Ground-state bootstrap of a double well coupled to two harmonic modes

On the whole of ℝ³, with ħ = 1, H = ½(p_x² + p_y² + p_z²) + V and
  V = 0.5(x² − 1)² + 0.5x + 0.5(y − x)² + (z − y)².
Bound the ground energy E₀ on both sides.

Bounds, including derived ones, are rounded outwards (lower ones down, upper ones up). Widths, growth factors and percentages come from the printed numbers, and keep two significant digits.

Expanded, V = 0.5x⁴ − 0.5x² − xy + 1.5y² − 2yz + z² + 0.5x + 0.5. The partial derivatives of V are
  V_x = 2x³ − x − y + 0.5
  V_y = −x + 3y − 2z
  V_z = −2y + 2z
Stationarity, ⟨[H, O]⟩ = 0, gives
  O = xp_x: ⟨p_x²⟩ = 2⟨x⁴⟩ − ⟨x²⟩ − ⟨xy⟩ + 0.5⟨x⟩
  O = yp_y: ⟨p_y²⟩ = −⟨xy⟩ + 3⟨y²⟩ − 2⟨yz⟩
  O = zp_z: ⟨p_z²⟩ = −2⟨yz⟩ + 2⟨z²⟩
  O = p_x: 2⟨x³⟩ − ⟨x⟩ − ⟨y⟩ + 0.5 = 0
  O = p_y: −⟨x⟩ + 3⟨y⟩ − 2⟨z⟩ = 0
So E₀ = ⟨ε⟩, with ε = 1.5x⁴ − x² − 2xy + 3y² − 4yz + 2z² + 0.75x + 0.5.

Every state has ⟨O†O⟩ ≥ 0, and the ground state also has ⟨O†[H, O]⟩ ≥ 0, as O cannot lower its energy. For O = ∂_x + W, with a polynomial W, these are ⟨P⟩ ≥ 0 and ⟨N⟩ ≥ 0, where
  P = xV_x + W² − W_x, N = ½V_xx − 2WV_x + 0.5|∇W|², and likewise in the other variables.

From below:
  O = ∂_x + 0.5 + 0.8x − 0.5y − 0.2z − 0.5x²: P₁ = 2.25x⁴ − 0.8x³ + 0.5x²y + 0.2x²z − 0.86x² − 1.8xy − 0.32xz + 0.25y² + 0.2yz + 0.04z² + 2.3x − 0.5y − 0.2z − 0.55
  O = ∂_y + 0.3 − 0.5x + 1.4y − 0.8z − 0.3x²: P₂ = 0.09x⁴ + 0.3x³ − 0.84x²y + 0.48x²z + 0.07x² − 2.4xy + 0.8xz + 4.96y² − 4.24yz + 0.64z² − 0.3x + 0.84y − 0.48z − 1.31
  O = ∂_z + 0.3 − 0.2x − 0.8y + 1.1z − 0.3x²: P₃ = 0.09x⁴ + 0.12x³ + 0.48x²y − 0.66x²z − 0.14x² + 0.32xy − 0.44xz + 0.64y² − 3.76yz + 3.21z² − 0.12x − 0.48y + 0.66z − 1.01
  ε − 0.5P₁ − 0.5P₂ − 0.5P₃ = 0.285x⁴ + 0.19x³ − 0.07x²y − 0.01x²z − 0.535x² − 0.06xy − 0.02xz + 0.075y² − 0.1yz + 0.055z² − 0.19x + 0.07y + 0.01z + 1.935
This equals 1.61 + vᵀGv, where the positive pivots of G's Gaussian elimination show that it is a sum of squares:
  v = (z, y, x², x, 1), G = [0.055, −0.05, −0.005, −0.01, 0.005; −0.05, 0.075, −0.035, −0.03, 0.035; −0.005, −0.035, 0.285, 0.095, −0.3; −0.01, −0.03, 0.095, 0.065, −0.095; 0.005, 0.035, −0.3, −0.095, 0.325], pivots ≈ 0.055, 0.030, 0.23, 0.0039, 0.0072
Hence E₀ ≥ 1.61.

Give weight 1 to x and weight 2 to y, z and each momentum. Both conditions, for all O up to a total weight, and stationarity, for products of two such O, form a semidefinite program in the moments. Its least and greatest ⟨H⟩ bound E₀, and its duals are checked exactly. The width between the bounds is relative to the zero-point energy, E₀ − min V ≈ 2.44.

constraints | free moments | lower | upper | width | seconds
⟨V⟩ with position moments only | 13 | −0.5281 | none | — | 0.008
weight 2, without ⟨O†[H, O]⟩ ≥ 0 | 9 | 1.67 | none | — | 0.01
weight 2 (8 operators) | 10 | 1.67 | 2.39 | 0.30 | 0.04
weight 3 (14 operators) | 28 | 1.900 | 2.000 | 0.041 | 0.09
weight 4 (35 operators) | 60 | 1.9161998 | 1.916249 | 2.0×10⁻⁵ | 0.9
weight 5 (56 operators) | 136 | 1.91620844 | 1.91620864 | 8.2×10⁻⁸ | 6

Trial states give E₀ ≤ 2.15 (Hartree product) and E₀ ≤ 1.91620854 (24 oscillator states a variable). The bootstrap's upper bound passes the first at weight 3.

With constraints left out at weight 4, each bound's distance from the opposite end of the best interval, [1.91620844, 1.91620854], grows by the factor in brackets:

restriction | lower | upper
no product of two momenta | 1.91585 (×41) | 1.9205 (×110)
no O above weight 2 mixes variables | 1.9148 (×160) | 1.952 (×880)
⟨O†O⟩ only to weight 3 | 1.91604 (×19) | 1.9232 (×170)
no O of weight 4 acts on x | 1.905 (×1300) | 1.954 (×930)
no O of weight 4 acts on z | 1.91579 (×48) | 1.9253 (×220)

The same constraints bound other means. The further columns are uncertified.

mean of | certified at weight 4 | a loose optimum at weight 2, without ⟨O†[H, O]⟩ ≥ 0 | Hartree product state
x | [−0.67069, −0.67052] | −0.12 | −0.74
y | [−0.67069, −0.67052] | −0.12 | −0.74
z | [−0.67069, −0.67052] | −0.12 | −0.74
x² | [0.81283, 0.81297] | 1.04 | 0.84
y² | [0.98343, 0.98361] | 1.03 | 0.84
z² | [1.09552, 1.09571] | 1.12 | 0.90
xy | [0.59568, 0.59585] | 0.70 | 0.55
yz | [0.79646, 0.79665] | 0.83 | 0.55
xz | [0.57227, 0.57245] | 0.66 | 0.55

The variance of x is at least 0.363, so the dipole sum rule makes its polarizability at least 4 × 0.363² ≥ 0.527. A Gaussian with variances 0.25, 0.29 and 0.35, centred at (−0.76, −0.76, −0.76), gives E₀ ≤ 2.185, above the best upper bound by 11% of the zero-point energy. The harmonic approximation min V + ½Σω, with min V ≈ −0.528 and ω ≈ 0.61, 2.07, 2.59, gives 2.107, which is provably too high.